Is the CCSD density matrix that of any state? Singlet CuB, (14e, 10o)

The bond length is set to 1.91 Å. H is the Coulomb Hamiltonian of 14 electrons in the 10 natural orbitals of a ¹A₁ CASSCF/def2-SVP solution, with 10 inner orbitals (6 a₁, 2 b₁, 2 b₂) kept full. This finite model is defined by its integrals in double precision, and its lower bounds say nothing about the continuum.

Orbitals (C2v labels; main atomic weights; outer means beyond the valence shells):
1 (a₁), 2 (a₂): Cu 3dδ
3 (a₁): σ on B; B 2s 72%, B 2p 21%
4 (a₁): σ; Cu 4s 38%, B 2p 30%, B 2s 24%
5 (b₁), 6 (b₂): Cu 3dπ
7 (a₁): σ; Cu 3d 83%, B 2p 15%
8 (a₁): σ*; Cu 4s 44%, B 2p 25%, non-valence 23%
9 (b₁), 10 (b₂): partly outer π

The determinant Φ with occupations |2222222000⟩ lies at −1663.1689 hartree. E is H's lowest singlet eigenvalue, in millihartree (mEh) from there, and −E will be called the correlation energy. Which positivity conditions do the CCSD moments break, and does that take the CCSD energy below E?

Energy bounds are rounded outwards (lower ones down, upper ones up), and the Hartree–Fock, MP2, CCSD and CCSD(T) energies towards E. The bounds' gaps, and the percentages that follow, come from the printed numbers.

⟨H⟩ is linear in the one- and two-electron density matrices (the moments), so its minimum under conditions that every state obeys is a lower bound, here certified in interval arithmetic. The minimizing moments are called the optimum. With annihilators a, occupations n = a†a and their total N, ⟨B†B⟩ ≥ 0 for any linear combination B of monomials aa (D), a†a† (Q) or a†a (G). For aaa (T1) or a†aa (T2), the three-electron terms cancel in ⟨B†B + BB†⟩ ≥ 0. The moments are spin-invariant, and obey the sum rules ⟨X(N − 14)⟩ = ⟨XS_z⟩ = 0 for X = 1 or a†a.

Full CI (1,308 ¹A₁ functions) gives a state Ψ with the leading weights |2222222000⟩ 0.940, |2222121110⟩ 0.012, |2222211101⟩ 0.012, |2222112011⟩ 0.0084, |2222220200⟩ 0.0061, |2220222200⟩ 0.0042. Ψ proves E ≤ −114.971 and is numerically exact, so a lower bound's gap to that is its own slack. MP2, CCSD (iterated from the CISD amplitudes) and CCSD(T) are floating-point values for the same H, on the restricted Hartree–Fock solution that Φ relaxes to. Its HOMO–LUMO gap is 0.68 hartree. In mEh from Φ, it lies at −2.670, MP2 at −111.893, CCSD at −102.972 and CCSD(T) at −116.799.

The CCSD moments are symmetrized matrix elements between its left (Λ) and right states. They obey the sum rules and give its energy, but since the two states differ, squares need not be positive. Like the optima, they are uncertified. In this selection, n with no arrow counts both spins, and S is an orbital's spin.
rounded mean of | Ψ | CCSD | DQG+T1+T2 | DQG
n₁, n₂ | 1.999 | 2.000 | 1.999 | 1.999
n₃ | 1.998 | 1.998 | 1.998 | 1.995
n₄ | 1.985 | 1.987 | 1.985 | 1.983
n₅, n₆ | 1.968 | 1.978 | 1.967 | 1.965
n₇ | 1.959 | 1.970 | 1.959 | 1.956
n₈ | 0.052 | 0.039 | 0.053 | 0.060
n₉, n₁₀ | 0.036 | 0.026 | 0.036 | 0.039
a†₈↑a†₈↓a₇↓a₇↑ | −0.077 | −0.072 | −0.078 | −0.084
a†₈↑a†₈↓a₄↓a₄↑ | −0.065 | −0.062 | −0.065 | −0.069
a†₉↑a†₉↓a₅↓a₅↑ | −0.061 | −0.056 | −0.061 | −0.068
S₇·S₈ | −0.019 | −0.014 | −0.019 | −0.018
S₅·S₉ | −0.017 | −0.012 | −0.017 | −0.016

An eigenvalue is the least value of a condition's mean square over B with coefficients of norm 1. For the CCSD moments:
condition | eigenvalue | its operator B
D | −0.00008 | 0.71 a₁₀↓a₈↑ − 0.71 a₁₀↑a₈↓ + …
Q | −0.00013 | 0.93 a†₇↑a†₇↓ + 0.18 a†₄↑a†₄↓ + 0.13 a†₄↑a†₇↓ − 0.13 a†₄↓a†₇↑ + 0.10 a†₅↑a†₅↓ + …
G | −0.00012 | 0.98 a†₇↑a₈↓ + 0.17 a†₄↑a₈↓ + …
T1 | −0.00007 | 0.71 a₁₀↑a₈↑a₁↑ + 0.71 a₉↑a₈↑a₂↑ + …
T2 | −0.00052 | 0.40 n₇↑a₈↑ − 0.29 n₈↓a₈↑ − 0.29 a†₇↓a₈↓a₇↑ + 0.26 a†₅↑a₉↑a₇↑ − 0.26 a†₆↑a₁₀↑a₇↑ + …

CCSD violates D, for example on orbitals 5, 6 [Cu 3dπ] and 9, 10 [partly outer π]. Take B₁ = a₆↑a₅↑ and B₂ = a₁₀↑a₉↑.
rounded mean of | Ψ | CCSD
B₁†B₁ = n₅↑n₆↑ | 0.97011 | 0.97896
B₂†B₂ = n₉↑n₁₀↑ | 0.00253 | 0.00137
B₁†B₂ = a†₅↑a†₆↑a₁₀↑a₉↑ | 0.04172 | 0.03734
In the last column the cross term's size exceeds the Cauchy–Schwarz limit √(0.97896×0.00137) = 0.03662. For B = B₁ − 24B₂, ⟨B†B⟩ = 0.97896 + 576×0.00137 − 48×0.03734 = −0.02424, against 0.42483 in Ψ.

CCSD violates Q, for example on orbitals 5 [Cu 3dπ], 7 [σ], 8 [σ*] and 9 [partly outer π]. Take B₁ = a†₈↑a†₉↑ and B₂ = a†₅↑a†₇↑.
rounded mean of | Ψ | CCSD
B₁†B₁ = (1−n₈↑)(1−n₉↑) = 1 − n₈↑ − n₉↑ + n₈↑n₉↑ | 0.95974 | 0.96959
B₂†B₂ = (1−n₅↑)(1−n₇↑) = 1 − n₅↑ − n₇↑ + n₅↑n₇↑ | 0.00341 | 0.00198
B₁†B₂ = a₉↑a₈↑a†₅↑a†₇↑ = a†₅↑a†₇↑a₉↑a₈↑ | −0.04974 | −0.04470
In the last column the cross term's size exceeds the Cauchy–Schwarz limit √(0.96959×0.00198) = 0.04382. For B = B₁ + 20B₂, ⟨B†B⟩ = 0.96959 + 400×0.00198 − 40×0.04470 = −0.02641, against 0.33414 in Ψ.

CCSD violates G, for example on orbitals 5, 6 [Cu 3dπ] and 9, 10 [partly outer π]. Take B₁ = a†₉↑a₆↓ and B₂ = a†₅↑a₁₀↓.
rounded mean of | Ψ | CCSD
B₁†B₁ = n₆↓(1−n₉↑) = n₆↓ − n₆↓n₉↑ | 0.96916 | 0.97791
B₂†B₂ = (1−n₅↑)n₁₀↓ = n₁₀↓ − n₅↑n₁₀↓ | 0.00323 | 0.00193
B₁†B₂ = a†₆↓a₉↑a†₅↑a₁₀↓ = −a†₅↑a†₆↓a₁₀↓a₉↑ | −0.04878 | −0.04405
In the last column the cross term's size exceeds the Cauchy–Schwarz limit √(0.97791×0.00193) = 0.04344. For B = B₁ + 21B₂, ⟨B†B⟩ = 0.97791 + 441×0.00193 − 42×0.04405 = −0.02106, against 0.34483 in Ψ.

CCSD violates T1, for example on orbitals 2 [Cu 3dδ], 5, 6 [Cu 3dπ], 8 [σ*] and 9, 10 [partly outer π]. Take B₁ = a₆↑a₅↑a₂↑, B₂ = a₁₀↑a₉↑a₂↑ and B₃ = a₉↑a₈↑a₅↑ (braces are anticommutators).
rounded mean of | Ψ | CCSD
{B₁†, B₁} = n₂↑n₅↑n₆↑ + (1−n₂↑)(1−n₅↑)(1−n₆↑) = 1 − n₂↑ − n₅↑ − n₆↑ + n₂↑n₅↑ + n₂↑n₆↑ + n₅↑n₆↑ | 0.969906 | 0.978810
{B₂†, B₂} = n₂↑n₉↑n₁₀↑ + (1−n₂↑)(1−n₉↑)(1−n₁₀↑) | 0.002595 | 0.001427
{B₃†, B₃} = n₅↑n₈↑n₉↑ + (1−n₅↑)(1−n₈↑)(1−n₉↑) | 0.000183 | 0.000100
{B₁†, B₂} = [n₂↑ + (1−n₂↑)]a†₅↑a†₆↑a₁₀↑a₉↑ = a†₅↑a†₆↑a₁₀↑a₉↑ | 0.041721 | 0.037344
{B₁†, B₃} = −[n₅↑ + (1−n₅↑)]a†₂↑a†₆↑a₉↑a₈↑ = −a†₂↑a†₆↑a₉↑a₈↑ | −0.004688 | −0.004098
{B₂†, B₃} = −[n₉↑ + (1−n₉↑)]a†₂↑a†₁₀↑a₈↑a₅↑ = −a†₂↑a†₁₀↑a₈↑a₅↑ | −0.000161 | −0.000093
For B = B₁ − 23B₂ + 13B₃, the last column gives ⟨B†B + BB†⟩ = 0.978810 + 529×0.001427 + 169×0.000100 − 46×0.037344 − 26×0.004098 + 598×0.000093 = −0.018165, against 0.428812 in Ψ.

CCSD violates T2, for example on orbitals 1 [Cu 3dδ], 4 [σ], 5 [Cu 3dπ], 7 [σ], 8 [σ*] and 9 [partly outer π]. Take B₁ = a†₈↓a₇↑a₁↑, B₂ = a†₇↓a₈↑a₁↑, B₃ = a†₄↓a₈↑a₁↑ and B₄ = a†₅↓a₉↑a₁↑.
rounded mean of | Ψ | CCSD
{B₁†, B₁} = n₁↑n₇↑(1−n₈↓) + (1−n₁↑)(1−n₇↑)n₈↓ = n₈↓ + n₁↑n₇↑ − n₁↑n₈↓ − n₇↑n₈↓ | 0.960836 | 0.970846
{B₂†, B₂} = n₁↑(1−n₇↓)n₈↑ + (1−n₁↑)n₇↓(1−n₈↑) | 0.007581 | 0.005502
{B₃†, B₃} = n₁↑(1−n₄↓)n₈↑ + (1−n₁↑)n₄↓(1−n₈↑) | 0.004920 | 0.004327
{B₄†, B₄} = n₁↑(1−n₅↓)n₉↑ + (1−n₁↑)n₅↓(1−n₉↑) | 0.004959 | 0.003301
{B₁†, B₂} = −[n₁↑ + (1−n₁↑)]a†₇↑a†₇↓a₈↓a₈↑ = −a†₇↑a†₇↓a₈↓a₈↑ | 0.077020 | 0.071981
{B₁†, B₃} = [n₁↑ + (1−n₁↑)]a†₄↓a†₇↑a₈↓a₈↑ = a†₄↓a†₇↑a₈↓a₈↑ | −0.009265 | −0.011031
{B₁†, B₄} = −[n₁↑ + (1−n₁↑)]a†₅↓a†₇↑a₉↑a₈↓ = −a†₅↓a†₇↑a₉↑a₈↓ | −0.006079 | −0.006020
{B₂†, B₃} = −[n₁↑n₈↑ − (1−n₁↑)(1−n₈↑)]a†₄↓a₇↓ = (1 − n₁↑ − n₈↑)a†₄↓a₇↓ | −0.001206 | −0.001605
{B₂†, B₄} = −[n₁↑ + (1−n₁↑)]a†₅↓a†₈↑a₉↑a₇↓ = −a†₅↓a†₈↑a₉↑a₇↓ | −0.000993 | −0.000842
{B₃†, B₄} = −[n₁↑ + (1−n₁↑)]a†₅↓a†₈↑a₉↑a₄↓ = −a†₅↓a†₈↑a₉↑a₄↓ | 0.000333 | 0.000327
For B = 2B₁ − 27B₂ − 5B₃ − 3B₄, the last column gives ⟨B†B + BB†⟩ = 4×0.970846 + 729×0.005502 + 25×0.004327 + 9×0.003301 − 108×0.071981 + 20×0.011031 + 12×0.006020 − 270×0.001605 − 162×0.000842 + 30×0.000327 = −0.008806, against 1.001116 in Ψ.

The lower bounds L are:
conditions | L | gap over −E | seconds
DQ | −637.335 | 454% | 0.4
DQG | −119.984 | 4.4% | 0.7
DQG+T1 | −119.173 | 3.7% | 1.5
DQG+T1+T2 | −115.355 | 0.33% | 15
Each comes with an identity ⟨H⟩ − L = a sum of squares, which holds for any moments that obey the sum rules. Split by condition, the certificates found give, in mEh:
certificate | moments | D | Q | G | T1 | T2 | rounding | ⟨H⟩ − L
DQ | Ψ | 99.470 | 422.893 | – | – | – | 0.001 | 522.364
DQ | CCSD | 96.528 | 437.835 | – | – | – | 0.000 | 534.363
DQG | Ψ | 0.120 | 1.633 | 3.259 | – | – | 0.001 | 5.013
DQG | CCSD | 0.169 | 3.221 | 13.621 | – | – | 0.001 | 17.012
DQG+T1 | Ψ | 0.000 | 1.080 | 2.496 | 0.625 | – | 0.001 | 4.202
DQG+T1 | CCSD | 0.000 | 2.561 | 12.918 | 0.722 | – | 0.000 | 16.201
DQG+T1+T2 | Ψ | 0.000 | 0.010 | 0.000 | 0.000 | 0.373 | 0.001 | 0.384
DQG+T1+T2 | CCSD | 0.000 | 0.133 | 0.002 | 0.000 | 12.249 | −0.001 | 12.383

CCSD is at least 11.999 mEh above E (about 10% of −E), although no state has its moments. Only DQG+T1+T2 shows that CCSD(T) is below E, and puts it at least 1.444 mEh below (about 1.3% of −E). MP2 is at least 3.078 mEh above E (about 2.7% of −E).